Stability against breakup of charges (+3, −2, +3, −2) of masses (3, 3, 1, 1)

Four point charges move in continuous three-dimensional space, with H = Σ pᵢ²/2mᵢ + Σᵢ<ⱼ qᵢqⱼ/rᵢⱼ and ħ = 1. Particles 1 to 4 have charges +3, −2, +3, −2 and masses 3, 3, 1, 1. E is the bottom of the spectrum, at zero total momentum. Labels such as 12 name groups of particles. Is there a bound state, and by how much?

All bounds are rounded outwards (lower ones down, upper ones up). Percentages come from the printed numbers and, except the first trial function's, are rounded down.

By the HVZ theorem the continuum starts at the lowest breakup into two fragments. A trial energy proves binding only against lower bounds on those. A fragment with no attraction counts as 0, and a pair with attraction −g/r and ν = 1/mᵢ + 1/mⱼ has −g²/(2ν). Triples are bounded below by a verified local energy (Barta) or by their pairs. Upper bounds come from Gaussians or from their own breakups. Rounded outwards:
12: g = 6, ν = 2/3, energy −27
14: g = 6, ν = 4/3, energy −13.5
23: g = 6, ν = 4/3, energy −13.5
34: g = 6, ν = 2, energy −9
123: [−27.047, −27.000], not shown to be below its pair 12
124: [−29.191, −29.106], at least 7.8% below its pair 12
134: [−13.522, −13.500], not shown to be below its pair 14
234: [−15.530, −15.492], at least 14% below its pair 23

The breakups are:
fragments | their charges | energy
12 + 34 | +1, +1 | −36
124 + 3 | −1, +3 | [−29.191, −29.106]
14 + 23 | +1, +1 | −27
123 + 4 | +4, −2 | [−27.047, −27.000]
234 + 1 | −1, +3 | [−15.530, −15.492]
134 + 2 | +4, −2 | [−13.522, −13.500]
13 + 24 | +6, −4 | 0
The lowest is 12 + 34.

A first trial function is exp(−Σ aᵢⱼrᵢⱼ²), with a₁₂ = 23, a₁₄ = 0.039, a₂₃ = 0.039, a₃₄ = 2.5 and the rest zero. Its kinetic energy is (3/2)Σaν ≈ (3/2)(23 × 2/3 + 0.039 × 4/3 + 0.039 × 4/3 + 2.5 × 2) ≈ 30.7. Each ⟨1/r⟩ is √(8/(πΩ)), where Ω is the pair's resistance in a network of conductances aᵢⱼ: Ω₁₂ = 0.04344, Ω₁₃ = 12.93, Ω₁₄ = 12.93, Ω₂₃ = 12.93, Ω₂₄ = 12.93, Ω₃₄ = 0.3969. The potential energy is −6 × 7.656 + 9 × 0.4438 − 6 × 0.4438 − 6 × 0.4438 + 4 × 0.4438 − 6 × 2.533 ≈ −60.7. The total, about −30.0, is 17% short of −36.000.

Sums of such Gaussians, with every aᵢⱼ locally optimized as a random search adds terms, under a growing cap on their widths, give in ball arithmetic the upper bounds U. Margins are relative, and rounded down.
Gaussians | U | margin below −36.000 | seconds
1 | −30.2 | −16.2% | 0.06
3 | −34.6 | −3.89% | 0.2
8 | −35.7 | −0.834% | 0.7
20 | −35.882 | −0.328% | 1.4
60 | −35.932 | −0.189% | 2.5
200 | −35.979 | −0.0584% | 8.8

The best U stays 0.021 above the fragments' upper bound, with ⟨r₂₄⟩ = 56 in the last trial state. So no binding is found, though these bounds don't exclude it. A separate splitting of H into triples gives E ≥ −36.82, so the binding energy is at most 0.820.